A ground-state bootstrap for a spin-½ chain with XXZ, ZXX, XZ, ZX and YY terms

Each site n ∈ ℤ has a spin ½, with Pauli matrices Xₙ, Yₙ, Zₙ, and

H = Σₙ [−XₙXₙ₊₁Zₙ₊₂ − ZₙXₙ₊₁Xₙ₊₂ − 1.5 (XₙZₙ₊₁ + ZₙXₙ₊₁) − 0.5 YₙYₙ₊₁].

Without a trial state, bound ⟨Xₙ⟩ and the energy per site, e, in every translation-invariant ground state.

Bounds are rounded outwards (lower ones down, upper ones up). Widths and percentages come from the printed bounds.

A ground state is stationary and no local operator A can lower its energy, so ⟨[H, A]⟩ = 0 and ⟨A†[H, A]⟩ ≥ 0. Here

[H, Xₙ] = 2i(−1.5Xₙ₋₁Yₙ + 0.5Yₙ₋₁Zₙ − 1.5YₙXₙ₊₁ + 0.5ZₙYₙ₊₁ − Xₙ₋₂Xₙ₋₁Yₙ − YₙXₙ₊₁Xₙ₊₂),
[H, Yₙ] = 2i(1.5Xₙ₋₁Xₙ − 1.5Zₙ₋₁Zₙ + 1.5XₙXₙ₊₁ − 1.5ZₙZₙ₊₁ + Xₙ₋₂Xₙ₋₁Xₙ − Zₙ₋₂Xₙ₋₁Zₙ − Xₙ₋₁ZₙZₙ₊₁ − Zₙ₋₁ZₙXₙ₊₁ + XₙXₙ₊₁Xₙ₊₂ − ZₙXₙ₊₁Zₙ₊₂),
[H, Zₙ] = 2i(−0.5Yₙ₋₁Xₙ + 1.5Zₙ₋₁Yₙ − 0.5XₙYₙ₊₁ + 1.5YₙZₙ₊₁ + Zₙ₋₂Xₙ₋₁Yₙ + Xₙ₋₁YₙZₙ₊₁ + Zₙ₋₁YₙXₙ₊₁ + YₙXₙ₊₁Zₙ₊₂).

A semidefinite program over locally translation-invariant density matrices on four spins gives only ⟨Xₙ⟩ ≥ −1. Each line adds one equation, or the real part of one inequality, rescaled and with its strings translated to the origin. It was picked for its gain and brevity, from up to 12 violated ones tried at that step. Its value at the previous optimum and the program's new bound follow.
- A = X₂ + iX₁Y₂: ⟨2X₁ − 6X₁Z₂ − 2Y₁Y₂ − 2Z₁X₂ + 3X₁X₃ − 5X₁X₂Z₃ − 3Z₁X₂X₃ + 2X₁X₃X₄⟩ ≤ −3 (was −1.00), and now ⟨Xₙ⟩ ≥ −0.781.
- A = Y₁Z₂: ⟨X₁ + 3Z₁ + 2X₁Z₂ − 3X₁X₂Z₃ + Y₁X₂Y₃ − 3Y₁Y₂Z₃ + 3Z₁Z₂Z₃ − 2X₁X₂X₃Z₄ − 2Y₁Y₂X₃Z₄ + 2Z₁X₂Z₃Z₄⟩ = 0 (was −2.60), and now ⟨Xₙ⟩ ≥ −0.730.
- A = Y₁: ⟨3X₁X₂ − 3Z₁Z₂ + 2X₁X₂X₃ − X₁Z₂Z₃ − 2Z₁X₂Z₃ − Z₁Z₂X₃⟩ = 0 (was 1.25), and now ⟨Xₙ⟩ ≥ −0.674.
- A = Y₂ − iX₁X₂: ⟨2X₁ − 6X₁Z₂ + 2Y₁Y₂ − 6Z₁X₂ + 3X₁X₃ − 5X₁X₂Z₃ + 2Y₁Y₂X₃ − 5Z₁X₂X₃ + 2X₁X₃X₄⟩ ≤ −3 (was −2.41), and now ⟨Xₙ⟩ ≥ −0.663.

Starting afresh from ⟨Xₙ⟩ ≤ 1:
- A = Y₁: ⟨3X₁X₂ − 3Z₁Z₂ + 2X₁X₂X₃ − X₁Z₂Z₃ − 2Z₁X₂Z₃ − Z₁Z₂X₃⟩ = 0 (was 5.00), and now ⟨Xₙ⟩ ≤ 0.762.
- A = Y₁X₂: ⟨3X₁ + Z₁ − 2Z₁Z₂ + 2X₁X₃ − 2Z₁Z₃ + 3X₁X₂X₃ − 3Y₁Y₂X₃ + Y₁Z₂Y₃ − 3Z₁Z₂X₃ + 2X₁X₂X₃X₄ − 2Y₁Y₂X₃X₄ − 2Z₁X₂Z₃X₄⟩ = 0 (was 1.61), and now ⟨Xₙ⟩ ≤ 0.754.
- A = Y₂ − iX₁X₂: ⟨2X₁ − 6X₁Z₂ + 2Y₁Y₂ − 6Z₁X₂ + 3X₁X₃ − 5X₁X₂Z₃ + 2Y₁Y₂X₃ − 5Z₁X₂X₃ + 2X₁X₃X₄⟩ ≤ −3 (was 15.29), and now ⟨Xₙ⟩ ≤ 0.734.
- A = Z₁Y₂: ⟨X₁ + 3Z₁ + 2Z₁X₂ + Y₁X₂Y₃ − 3Z₁X₂X₃ − 3Z₁Y₂Y₃ + 3Z₁Z₂Z₃ − 2Z₁X₂X₃X₄ − 2Z₁X₂Y₃Y₄ + 2Z₁Z₂X₃Z₄⟩ = 0 (was 1.05), and now ⟨Xₙ⟩ ≤ 0.723.

Starting afresh from e ≤ 2.490:
- A = Y₁ − iX₁X₂: ⟨2X₁ − 6X₁Z₂ + 2Y₁Y₂ − 6Z₁X₂ + 3X₁X₃ − 5X₁X₂Z₃ + 2X₁Y₂Y₃ − 5Z₁X₂X₃ + 2X₁X₂X₄⟩ ≤ −3 (was 16.04), and now e ≤ 0.480.
- A = 2Z₂ − iZ₁Y₂: ⟨8X₁ − 11X₁Z₂ − 10Y₁Y₂ − 21Z₁X₂ + 12Z₁Z₃ − 18X₁X₂Z₃ − 22Z₁X₂X₃ + 8Z₁X₃Z₄⟩ ≤ −12 (was 15.95), and now e ≤ 0.154.
- A = X₁Y₂ − 2Y₁Z₂: ⟨49X₁Z₂ + 22Y₁Y₂ + 15Z₁X₂ + 12X₁X₃ + 12Z₁Z₃ + 32X₁X₂Z₃ + 8X₁Y₂Y₃ + 12Z₁X₂X₃ + 8X₁X₂X₄ + 8Z₁X₃Z₄⟩ ≥ 0 (was −31.77), and now e ≤ 0.024.

The state may be averaged over complex conjugation and over the Pauli strings that commute with H, which settles many equations. With the remaining ones that fit the window (for single strings A within it), and the inequalities of all A on k adjacent spins, the bounds are as follows. Widths are those of e, relative to the estimate |e| ≈ 2.81806 from the trial state below.

spins | k | equations | ⟨Xₙ⟩ | e | width / |e| | time
3 | 1 | 1 | −0.787 to 0.764 | −3.501 to 0.212 | 132% | 0.07 s
4 | 2 | 5 | −0.378 to 0.710 | −2.885 to −1.015 | 66% | 0.2 s
5 | 3 | 22 | −0.246 to 0.628 | −2.877 to −1.840 | 37% | 1 s
6 | 3 | 94 | −0.162 to 0.623 | −2.823 to −1.981 | 30% | 28 s

A matrix-product state of bond dimension 32 has ⟨Xₙ⟩ = 0.6066 and proves e ≤ −2.81806. On five spins:

conditions | ⟨Xₙ⟩
equations only | −0.823 to 0.729
equations, k = 1 | −0.603 to 0.665
equations, k = 2 | −0.305 to 0.643
equations, k = 3 | −0.246 to 0.628
e ≤ −2.81806 only | 0.357 to 0.675
equations, k = 3, e ≤ −2.81806 | 0.469 to 0.625

The interval from commutators, of width 0.874, is 2.7 times wider than the one from the trial energy, of width 0.318. On five spins positivity alone gives e ≥ −2.877, and commutators add nothing to these digits. Without a trial state, the best bounds are −0.162 ≤ ⟨Xₙ⟩ ≤ 0.623 and −2.823 ≤ e ≤ −1.981. They come from the first table's row for six spins. The programs' certificates are not printed.